Density-matrix bounds for quartet CaN as its bond stretches, (5e, 7o)

The bond length is set to r = 1.9, 2.24, 2.7, 3.2, 3.8, 4.5 and 5.6 Å. At each point H is the Coulomb Hamiltonian of 5 electrons in the 7 natural orbitals of a ⁴A₂ CASSCF/def2-TZVP solution, with 11 inner orbitals (7 a₁, 2 b₁, 2 b₂) kept full. This finite model is defined by its integrals in double precision, and its lower bounds say nothing about the continuum.

Orbitals at 2.24 Å (C2v labels; main atomic weights; outer means beyond the valence shells):
1 (a₁): σ on N; N 2p 72%, N 2s 15%
2 (a₁): σ on Ca; Ca 4s 80%, Ca 4p 14%
3 (b₁), 4 (b₂): N 2pπ
5 (a₁): outer N pσ
6 (b₁), 7 (b₂): outer N pπ

E(r) is H's lowest quartet eigenvalue, in millihartree (mEh) from −731.145 hartree. The correlation energy will mean its depth below Φ, the high-spin determinant of these orbitals with most weight in that state. How do the lower bounds hold up along this path, and what do they prove about its shape?

Energy bounds are rounded outwards (lower ones down, upper ones up). The gaps and percentages that follow come from the printed numbers, and are rounded up where marked ≤.

⟨H⟩ is linear in the one- and two-electron density matrices (the moments), so its minimum under conditions that every state obeys is a lower bound, here certified in interval arithmetic. The minimizing moments are called the optimum. With annihilators a, occupations n = a†a and their total N, ⟨B†B⟩ ≥ 0 for any linear combination B of monomials aa (D), a†a† (Q) or a†a (G). For aaa (T1) or a†aa (T2), the three-electron terms cancel in ⟨B†B + BB†⟩ ≥ 0. With S_z = S = 3/2, the sum rules are ⟨X(N↑ − 4)⟩ = ⟨X(N↓ − 1)⟩ = ⟨XS₊⟩ = 0 for X = 1 or a†a.

Full CI gives the trial state Ψ (⁴A₂), which is numerically exact, so the gaps below are the lower bounds' own slack.
r | natural occupations | weight of Φ | correlation energy | E ≤
1.9 Å | 1.98 1.00 0.99 0.99 0.02 0.01 0.01 | 0.98 | 39.6 | 0.167
2.24 Å | 1.97 1.00 0.99 0.99 0.03 0.01 0.01 | 0.98 | 43.0 | −42.929
2.7 Å | 1.95 1.00 0.99 0.99 0.05 0.01 0.01 | 0.96 | 50.8 | −33.378
3.2 Å | 1.89 1.00 0.99 0.99 0.11 0.01 0.01 | 0.90 | 56.8 | −14.223
3.8 Å | 1.90 1.00 1.00 1.00 0.10 0.00 0.00 | 0.94 | 19.4 | −13.254
4.5 Å | 1.90 1.00 1.00 1.00 0.10 0.00 0.00 | 0.95 | 17.2 | −15.059
5.6 Å | 1.89 1.00 1.00 1.00 0.11 0.00 0.00 | 0.95 | 17.1 | −15.857

Lower bounds, with each gap as a share of the correlation energy:
r | DQ | DQG | DQG+T1 | DQG+T1+T2
1.9 Å | −97.7 (247%) | −0.458 (1.6%) | −0.152 (0.81%) | 0.164 (0.0076%)
2.24 Å | −153.1 (256%) | −43.771 (2.0%) | −43.358 (1.0%) | −42.936 (0.016%)
2.7 Å | −192.9 (314%) | −34.384 (2.0%) | −34.036 (1.3%) | −33.391 (0.026%)
3.2 Å | −240 (397%) | −15.224 (1.8%) | −14.603 (0.67%) | −14.237 (0.025%)
3.8 Å | −287 (1411%) | −13.578 (1.7%) | −13.314 (0.31%) | −13.256 (≤ 0.011%)
4.5 Å | −315 (1744%) | −15.148 (0.52%) | −15.076 (0.099%) | −15.060 (≤ 0.0059%)
5.6 Å | −344 (1919%) | −15.869 (0.070%) | −15.859 (≤ 0.012%) | −15.858 (≤ 0.0059%)
mean seconds | 0.2 | 0.4 | 0.8 | 4.7

Next is the DQG optimum, uncertified. An eigenvalue is the least value of a condition's mean square over B with coefficients of norm 1 (– if above −10⁻⁵).
r | DQG gap | largest difference from Ψ's occupations | T1 eigenvalue | T2 eigenvalue | gap closed by T1
1.9 Å | 0.625 | 0.0008 | −0.00067 | −0.00093 | 49%
2.24 Å | 0.842 | 0.0015 | −0.0012 | −0.0015 | 49%
2.7 Å | 1.006 | 0.0029 | −0.00085 | −0.0012 | 35%
3.2 Å | 1.001 | 0.0050 | −0.0014 | −0.0018 | 62%
3.8 Å | 0.324 | 0.0046 | −0.00079 | −0.0012 | 81%
4.5 Å | 0.089 | 0.0010 | −0.00029 | −0.00076 | 81%
5.6 Å | 0.012 | 0.0003 | −0.00021 | −0.0010 | 83%

At 2.24 Å, Ψ has the leading weights |2111000⟩ 0.977, |0111200⟩ 0.0060, |1101110⟩ 0.0049 (digits are occupations of that point's natural orbitals, in order). The DQG optimum violates T1, for example on orbitals 1 [σ on N], 3 [N 2pπ], 5 [outer N pσ] and 6 [outer N pπ]. Take B₁ = a₃↑a₁↓a₁↑, B₂ = a₆↑a₁↓a₁↑ and B₃ = a₅↑a₃↑a₁↓ (braces are anticommutators).
rounded mean of | Ψ | DQG
{B₁†, B₁} = n₁↑n₁↓n₃↑ + (1−n₁↑)(1−n₁↓)(1−n₃↑) = 1 − n₁↑ − n₁↓ − n₃↑ + n₁↑n₁↓ + n₁↑n₃↑ + n₁↓n₃↑ | 0.97707 | 0.97648
{B₂†, B₂} = n₁↑n₁↓n₆↑ + (1−n₁↑)(1−n₁↓)(1−n₆↑) | 0.00964 | 0.01070
{B₃†, B₃} = n₁↓n₃↑n₅↑ + (1−n₁↓)(1−n₃↑)(1−n₅↑) | 0.00579 | 0.00490
{B₁†, B₂} = [n₁↑n₁↓ − (1−n₁↑)(1−n₁↓)]a†₃↑a₆↑ = −(1 − n₁↑ − n₁↓)a†₃↑a₆↑ | 0.00129 | 0.00120
{B₁†, B₃} = [n₁↓n₃↑ − (1−n₁↓)(1−n₃↑)]a†₁↑a₅↑ = −(1 − n₁↓ − n₃↑)a†₁↑a₅↑ | −0.02122 | −0.02224
{B₂†, B₃} = −[n₁↓ + (1−n₁↓)]a†₁↑a†₆↑a₅↑a₃↑ = −a†₁↑a†₆↑a₅↑a₃↑ | 0.00679 | 0.00724
For B = B₁ − 18B₂ + 27B₃, the last column gives ⟨B†B + BB†⟩ = 0.97648 + 324×0.01070 + 729×0.00490 − 36×0.00120 − 54×0.02224 − 972×0.00724 = −0.26606, against 0.52914 in Ψ. Alone, this 3×3 block gives E ≥ −43.723, closing 5.7% of the gap.

That optimum also violates T2, for example on orbitals 1 [σ on N], 3 [N 2pπ], 5 [outer N pσ] and 6 [outer N pπ]. Take B₁ = a†₁↓a₆↑a₅↑ and B₂ = a†₃↓a₆↑a₃↑.
rounded mean of | Ψ | DQG
{B₁†, B₁} = (1−n₁↓)n₅↑n₆↑ + n₁↓(1−n₅↑)(1−n₆↑) = n₁↓ − n₁↓n₅↑ − n₁↓n₆↑ + n₅↑n₆↑ | 0.97691 | 0.97655
{B₂†, B₂} = n₃↑(1−n₃↓)n₆↑ + (1−n₃↑)n₃↓(1−n₆↑) | 0.00044 | 0.00017
{B₁†, B₂} = −[n₆↑ + (1−n₆↑)]a†₃↓a†₅↑a₃↑a₁↓ = −a†₃↓a†₅↑a₃↑a₁↓ | −0.01673 | −0.01747
In the last column the cross term's size exceeds the Cauchy–Schwarz limit √(0.97655×0.00017) = 0.01288. For B = B₁ + 39B₂, ⟨B†B + BB†⟩ = 0.97655 + 1521×0.00017 − 78×0.01747 = −0.12754, against 0.34121 in Ψ. Alone, this 2×2 block gains next to nothing.

At 2.7 Å, where the DQG gap is largest in mEh, Ψ has the leading weights |2111000⟩ 0.961, |0111200⟩ 0.010, |1111100⟩ 0.0080. The DQG optimum violates T1, for example on orbitals 1 [σ], 3 [N 2pπ] and 6 [outer N pπ]. Take B₁ = a₃↑a₁↓a₁↑, B₂ = a₆↓a₆↑a₃↑ and B₃ = a₆↑a₃↓a₃↑.
rounded mean of | Ψ | DQG
{B₁†, B₁} = n₁↑n₁↓n₃↑ + (1−n₁↑)(1−n₁↓)(1−n₃↑) = 1 − n₁↑ − n₁↓ − n₃↑ + n₁↑n₁↓ + n₁↑n₃↑ + n₁↓n₃↑ | 0.96193 | 0.96027
{B₂†, B₂} = n₃↑n₆↑n₆↓ + (1−n₃↑)(1−n₆↑)(1−n₆↓) | 0.00103 | 0.00064
{B₃†, B₃} = n₃↑n₃↓n₆↑ + (1−n₃↑)(1−n₃↓)(1−n₆↑) | 0.00038 | 0.00004
{B₁†, B₂} = [n₃↑ + (1−n₃↑)]a†₁↑a†₁↓a₆↓a₆↑ = a†₁↑a†₁↓a₆↓a₆↑ | −0.01009 | −0.01145
{B₁†, B₃} = [n₃↑ + (1−n₃↑)]a†₁↑a†₁↓a₆↑a₃↓ = a†₁↑a†₁↓a₆↑a₃↓ | 0.00809 | 0.01091
{B₂†, B₃} = −[n₃↑n₆↑ − (1−n₃↑)(1−n₆↑)]a†₆↓a₃↓ = (1 − n₃↑ − n₆↑)a†₆↓a₃↓ | 0.00040 | 0.00030
For B = B₁ + 18B₂ − 33B₃, the last column gives ⟨B†B + BB†⟩ = 0.96027 + 324×0.00064 + 1089×0.00004 − 36×0.01145 − 66×0.01091 − 1188×0.00030 = −0.27747, against 0.33709 in Ψ. Alone, this 3×3 block gives E ≥ −34.377, closing 0.7% of the gap.

That optimum also violates T2, for example on orbitals 1 [σ], 3 [N 2pπ], 5 [partly outer σ] and 6 [outer N pπ]. Take B₁ = a†₁↓a₆↑a₅↑ and B₂ = a†₃↓a₆↑a₃↑.
rounded mean of | Ψ | DQG
{B₁†, B₁} = (1−n₁↓)n₅↑n₆↑ + n₁↓(1−n₅↑)(1−n₆↑) = n₁↓ − n₁↓n₅↑ − n₁↓n₆↑ + n₅↑n₆↑ | 0.96154 | 0.96025
{B₂†, B₂} = n₃↑(1−n₃↓)n₆↑ + (1−n₃↑)n₃↓(1−n₆↑) | 0.00103 | 0.00075
{B₁†, B₂} = −[n₆↑ + (1−n₆↑)]a†₃↓a†₅↑a₃↑a₁↓ = −a†₃↓a†₅↑a₃↑a₁↓ | −0.02977 | −0.02924
In the last column the cross term's size exceeds the Cauchy–Schwarz limit √(0.96025×0.00075) = 0.02684. For B = B₁ + 27B₂, ⟨B†B + BB†⟩ = 0.96025 + 729×0.00075 − 54×0.02924 = −0.07196, against 0.10483 in Ψ. Alone, this 2×2 block gains next to nothing.

One point's lower bound and another's upper bound enclose E(5.6 Å) − E(2.24 Å), which the trial energies put at 27.072.
conditions | at least | at most | width over that
DQG | −15.869 − (−42.929) = 27.06 | −15.857 − (−43.771) = 27.914 | 3.2%
DQG+T1 | −15.859 − (−42.929) = 27.07 | −15.857 − (−43.358) = 27.501 | 1.6%
DQG+T1+T2 | −15.858 − (−42.929) = 27.071 | −15.857 − (−42.936) = 27.079 | 0.030%
DQG proves that 2.24 Å is the lowest of these points in this orbital space, whereas DQ cannot rule out 1.9 Å, 2.7 Å, 3.2 Å, 3.8 Å, 4.5 Å or 5.6 Å.